A conformal image of the disc, of degree 9

The region is the image of |z| < 1 under f = z + z²/16 + z³/12 + z⁵/40 − z⁷/56 + z⁹/24. Bound the lowest eigenvalue λ of the continuum −∇² with a hard wall.

Bounds are rounded outwards (lower ones down, upper ones up). Gaps and percentages come from the printed bounds.

Here f′ = 1 + z/8 + z²/4 + z⁴/8 − z⁶/8 + 3z⁸/8, and 1/8 + 1/4 + 1/8 + 1/8 + 3/8 ≤ 1, so Re f′ > 0 and f is one-to-one. Pulled back to the disc, with z = r exp(iθ), the problem is −∇²ψ = λ|f′|²ψ. The area is π(1 + 1/128 + 1/48 + 1/320 + 1/448 + 1/64) ≤ 1.04963π, so with j = 2.4048255…, Faber–Krahn gives λ ≥ j²/1.04963 ≥ 5.509. The trial state 1 − r² gives λ ≤ 1/(1/6 + 1/1536 + 1/960 + 1/13440 + 1/32256 + 1/7040) ≤ 5.931. The torsion function solves −∇²w₁ = |f′|² term by term:

source | term of w₁ | ∫source×w₁/π
1 | (1 − r²)/4 | 0.127544
r²/64 | (1 − r⁴)/1024 | 0.000667
r⁴/16 | (1 − r⁶)/576 | 0.001338
r⁸/64 | (1 − r¹⁰)/6400 | 0.000134
r¹²/64 | (1 − r¹⁴)/12544 | 0.000072
9r¹⁶/64 | (1 − r¹⁸)/2304 | 0.000405
r/4 × cos θ | (r − r³)/32 × cos θ | 3/4096
r³/16 × cos θ | (r − r⁵)/384 × cos θ | 0.000092
r²/2 × cos 2θ | (r² − r⁴)/24 × cos 2θ | 0.000878
r⁶/16 × cos 2θ | (r² − r⁸)/960 × cos 2θ | 0.000044
−r¹⁰/32 × cos 2θ | −(r² − r¹²)/4480 × cos 2θ | −0.000012
−3r¹⁴/32 × cos 2θ | −(r² − r¹⁶)/2688 × cos 2θ | −0.000022
r⁵/32 × cos 3θ | (r³ − r⁷)/1280 × cos 3θ | 0.000001
r⁴/4 × cos 4θ | (r⁴ − r⁶)/80 × cos 4θ | 0.000052
−r⁸/16 × cos 4θ | −(r⁴ − r¹⁰)/1344 × cos 4θ | −0.000007
3r¹²/32 × cos 4θ | (r⁴ − r¹⁴)/1920 × cos 4θ | 0.000007
−r⁷/32 × cos 5θ | −(r⁵ − r⁹)/1792 × cos 5θ | 3×10⁻⁷
−r⁶/4 × cos 6θ | −(r⁶ − r⁸)/112 × cos 6θ | 0.000011
3r¹⁰/16 × cos 6θ | (r⁶ − r¹²)/576 × cos 6θ | −0.000005
3r⁹/32 × cos 7θ | (r⁷ − r¹¹)/768 × cos 7θ | 0.000001
3r⁸/4 × cos 8θ | (r⁸ − r¹⁰)/48 × cos 8θ | 0.000087

The last column adds up to m₁ ≤ 0.13202. The disc with the same torsional rigidity πm₁ has a lower level (Kohler-Jobin), so λ ≥ j²/√(8m₁) ≥ 5.6273. Iterate −∇²wₙ₊₁ = |f′|²wₙ exactly, with mₙ = ∫|f′|²wₙ/π and m₀ = area/π. Then wₙ has the energy m₂ₙ₋₁/m₂ₙ, an upper bound, and the variance m₂ₙ₋₂/m₂ₙ − (m₂ₙ₋₁/m₂ₙ)². From below, Payne–Rayner's (∫ψ)² ≥ (4π/λ)∫ψ² gives λ²ⁿ⁺¹ ≥ 4/m₂ₙ, and Temple can use λ₂ ≥ 11, twice Faber–Krahn's bound (Krahn–Szegő).

n | m₂ₙ₋₁ | m₂ₙ | variance | Payne–Rayner | Temple | upper | Temple's gap/upper | time so far
1 | 0.1320198 | 0.02235520 | 12.08 | 5.6349 | 3.534 | 5.906 | 40% | 7 ms
2 | 0.003909722 | 0.0006874246 | 0.173 | 5.6619 | 5.654 | 5.6875 | 0.59% | 50 ms
3 | 0.0001209861 | 2.129761×10⁻⁵ | 0.0063 | 5.6674 | 5.6795 | 5.68074 | 0.022% | 0.2 s

The best mixtures of the first two, three and four iterates put λ in [5.666, 5.682], [5.680391, 5.680455] and [5.680448, 5.680449]. Against the last upper bound, Faber–Krahn is 3.0% too low, and Kohler-Jobin 0.94%.